The ground-state spin of spins 2 on an 11-site fragment of the kagome lattice

All 11 sites have spin s = 2. H = Σ J Sᵢ·Sⱼ over 14 bonds:
J = 2 on 1–2, 1–3, 2–3, 3–5, 5–6, 6–8, 8–9, 9–10, 9–11, 10–11
J = 1 on 4–5, 4–6, 6–7, 7–8
Without diagonalizing, which total spin from 0 to 22 has the least energy E(S)? M is the total Sᶻ.

Bounds are rounded outwards (lower ones down, upper ones up). Differences and the percentage come from the printed bounds.

Lieb–Mattis fails on the loop 1–2–3–1, with its 3 antiferromagnetic bonds. A best collinear state turns 3, 6, 9 down and frustrates 1–2, 4–5, 7–8, 10–11, for an energy −96 + 2×24 = −48 and |M| = 10. Others tie with it at |M| = 2 and 6. A matrix-product state certifies E(2) ≤ −72.976. Any sector with a lower bound above that is out.

Split H − 4.2M into solvable pieces, whose minima add up to a lower bound. S(A) sums the spins on the sites A, and a ⊗ b → c gives the sizes of two spins and of their sum. M′ is a piece's own M:
  0.2 S₁·S₂ − 0.6M′ is least at 2 ⊗ 2 → 2: 0.2×(−3) − 0.6×2 = −1.8; likewise S₁₀·S₁₁
  0.6 S₃·S₅ − 0.6M′ is least at 2 ⊗ 2 → 0: 0.6×(−6) − 0.6×0 = −3.6; likewise S₈·S₉
  0.4 S₄·S₅ − 1.6M′ is least at 2 ⊗ 2 → 3: 0.4×0 − 1.6×3 = −4.8; likewise S₇·S₈
  0.2 S₃·S(1,2,5) is least at 2 ⊗ 6 → 4: 0.2×(−14) = −2.8; likewise S₉·S(8,10,11)
  1.2 S₅·S(3,6) is least at 2 ⊗ 4 → 2: 1.2×(−10) = −12; likewise S₈·S(6,9)
  0.1 S₆·S(4,7) − 0.2M′ is least at 2 ⊗ 4 → 2: 0.1×(−10) − 0.2×2 = −1.4
  0.1 S₆·S(4,5,7) − 0.4M′ is least at 2 ⊗ 6 → 4: 0.1×(−14) − 0.4×4 = −3; likewise S₆·S(4,7,8)
  0.1 S₆·S(4,5,7,8) is least at 2 ⊗ 8 → 6: 0.1×(−18) = −1.8
  0.9 S(1,2,3)² − 3.6M′ is least at spin 1: 0.9×2 − 3.6×1 = −1.8; likewise S(9,10,11)²
  0.3 S(4,5,6)² − 1.6M′ is least at spin 2: 0.3×6 − 1.6×2 = −1.4; likewise S(6,7,8)²
Bonds in several pieces get their full J: 1.8 + 0.2 = 2 on 1–2, 1–3; 1.2 + 0.6 + 0.2 = 2 on 3–5; 0.6 + 0.4 = 1 on 4–5; 0.6 + 4×0.1 = 1 on 4–6; 1.2 + 0.6 + 2×0.1 = 2 on 5–6 (and bonds equivalent by symmetry). The pieces' fields total 3.6 + 0.6 = 4.2 on 1, 2, 3, 9, 10, 11; 2×1.6 + 2×0.4 + 0.2 = 4.2 on 4, 6, 7; 2×1.6 + 0.6 + 0.4 = 4.2 on 5, 8. Subtract the squares' s(s+1) terms, 43.2. The sum is −2×1.8 − 2×3.6 − 2×4.8 − 2×2.8 − 2×12 − 1.4 − 2×3 − 1.8 − 2×1.8 − 2×1.4 − 43.2 = −108.8, so at M = S, E(S) ≥ −108.8 + 4.2S. That reaches −72.976 at S ≈ 8.53, and excludes S ≥ 9.

A moment bound minimizes ⟨H⟩ requiring only ⟨O†O⟩ ≥ 0 for spin polynomials O of a given degree (at degree 3, scalars and vectors on connected sites), and that S² acts as S(S+1) in the moments used. Optimality adds two facts about a sector's lowest state: ⟨[H, Sᵢ·Sⱼ×Sₖ]⟩ = 0, and ⟨[O, [H, O]]⟩ ≥ 0 for O = Σ c Sᵢ·Sⱼ. Certified bounds on E(S) (costs are for S = 2), with a dash where one wasn't run:
S | multiplets | degree 1 (21 moments, <0.1 s) ≥ | degree 2 (442, 0.2 s) ≥ | + optimality (442, 0.6 s) ≥ | + degree 3 (1111, 2 s) ≥ | trial ≤
0 | 86,725 | −86.118 | −73.592 | −73.507 | −73.138 | −72.587
1 | 249,700 | −86.731 | −73.858 | −73.755 | −73.373 | −72.804
2 | 383,251 | −86.962 | −74.016 | −73.894 | −73.488 | −72.976
3 | 473,935 | −87.001 | −73.937 | −73.806 | −73.404 | −72.876
4 | 515,955 | −86.939 | −73.489 | −73.356 | −72.968 | –
5 | 511,445 | −86.565 | −72.649 | – | – | –
6 | 469,040 | −85.860 | −71.408 | – | – | –
7 | 401,291 | −84.825 | −69.674 | – | – | –
8 | 321,695 | −83.464 | −67.074 | – | – | –
The spins not listed are already excluded.

Degree 1 removes none; degree 2 removes S = 5 to 8; optimality removes none; degree 3 removes S = 4. E(2) is enclosed to 0.512 (0.70% of 72.976). The bounds don't decide among S = 0 to 3. The trial energy for S = 3 is 0.1 above that for 2, and E(3) is enclosed to 0.528.

Uncertified mean ⟨Sᶻᵢ⟩ at M = S = 2 in the last relaxation (trial state in brackets): 0.14 (0.32) on {1,2,10,11}, −0.32 (−0.57) on {3,9}, 1.10 (0.81) on {4,7}, 0.35 (0.64) on {5,8}, −0.85 (−1.04) on {6}. Over all sites they add up to M, apart from rounding.